A strict-correlation bound on the ground state of five electrons hopping on 6 sites in a row

A finite lattice model has five spin-½ electrons, at most two per site. The sites are at A 0, B 1, C 2, D 3, E 4, F 5. The Coulomb pair energy 60/r is rounded to w = 60, 30, 20, 15, 12 at distances r = 1, 2, 3, 4, 5. A pair on one site has w = 90. A uniform field, adding 6 per unit of the first coordinate, gives the rounded site energies v = A 0, B 6, C 12, D 18, E 24, F 30. With n_i counting the particles on site i, the Hamiltonian is Ĥ = T + Σ v_i n_i + W, where W is the total repulsion and T hops with amplitude −t = −15 along the bonds AB, BC, CD, DE, EF. E₀ is its lowest eigenvalue.

Bounds are rounded outwards (lower ones down, upper ones up). Gaps come from the printed numbers.

The pair energies are
   A  B  C  D  E  F
A 90 60 30 20 15 12
B    90 60 30 20 15
C       90 60 30 20
D          90 60 30
E             90 60
F                90

Upper bounds. Without hopping, the best configuration (list of occupied sites) is AACEF, with repulsion 90 + 30 + 15 + 12 + 30 + 15 + 12 + 30 + 20 + 60 = 314 and site energy 66, so E₀ ≤ 380. A trial vector from diagonalizing 300 states of least |S_z| gives E₀ ≤ 321.89, with ⟨n⟩ = A 1.47, B 0.54, C 0.71, D 0.54, E 0.68, F 1.06. Gaps are relative to the 58.11 that hopping gains.

Lower bounds. For any potential u, Ĥ = (T + Σ (v_i + u_i) n_i) + (W − Σ u_i n_i). The first part describes free fermions, and is at least the sum of its lowest filled levels, which are rounded down here. The second is classical, and is at least its minimum over the 126 configurations.
1. Take u = 0. The filled levels sum to −2·17.36 − 2·3.77 + 8.59 = −33.67. The classical minimum is 314, at AACEF (tied with ABDFF). So E₀ ≥ 280.33 (gap 72%).
2. Take u = −v, which leaves bare hopping. The filled levels sum to −2·27.03 − 2·18.71 − 6.68 = −98.16. The classical minimum is 314 + 66 = 380, at AACEF. So E₀ ≥ 281.84 (gap 69%).
3. Take the mean field of the trial occupations, Σ_{j≠i} w_ij ⟨n_j⟩ + 45⟨n_i⟩, rounded and shifted: u = (9, 56, 37, 40, 36, 0). The filled levels sum to 2·4.64 + 2·22.25 + 33.14 = 86.92. The classical minimum is 322 − 141 = 181, at ABDEF. So E₀ ≥ 267.92 (gap 93%).
4. Maximize over u, which is Kohn–Sham theory with the strictly correlated functional, and round: u = (23, 31, 27, 27, 17, 0). The filled levels sum to 2·9.42 + 2·15.82 + 26.40 = 76.88. The classical minimum is 324 − 100 = 224, at AACDF (tied with AACEF, ABCEF and ABDEF). So E₀ ≥ 300.88 (gap 36%).

Before u is rounded, mixtures of the free ground states and of the classical minima share one density, A 1.29, B 0.71, C 0.72, D 0.53, E 0.75, F 1.00 (uncertified). The determinant of the filled levels is itself a trial state, with energy at most 334.6. The gap of 21.01 has two sources: the trial vector lies 7.66 above step 4's sum of levels and 13.35 above its classical minimum. Eight of the vector's likeliest configurations are
configuration | repulsion W | Σu | W − Σu above its minimum | probability
AACEF | 314 | 90 | 0 | 0.181
ABCEF | 322 | 98 | 0 | 0.148
AACDF | 324 | 100 | 0 | 0.092
ABDEF | 322 | 98 | 0 | 0.081
ABCDF | 337 | 108 | 5 | 0.060
AADEF | 334 | 90 | 20 | 0.054
AACFF | 328 | 73 | 31 | 0.039
ABCFF | 334 | 81 | 29 | 0.036

Changing the hopping, with u optimized anew and each gap relative to that hopping's gain:
t | E₀ ≥, with u = 0 | E₀ ≥, best u | E₀ ≤ | gap
1 | 337.6 | 377.33 | 379.42 | 360%
3 | 335.0 | 369.36 | 375.57 | 140%
10 | 308.1 | 331.10 | 347.71 | 51%
15 | 280.3 | 300.88 | 321.89 | 36%
30 | 187.4 | 208.32 | 235.61 | 19%
100 | −266.9 | −236.13 | −205.87 | 5.2%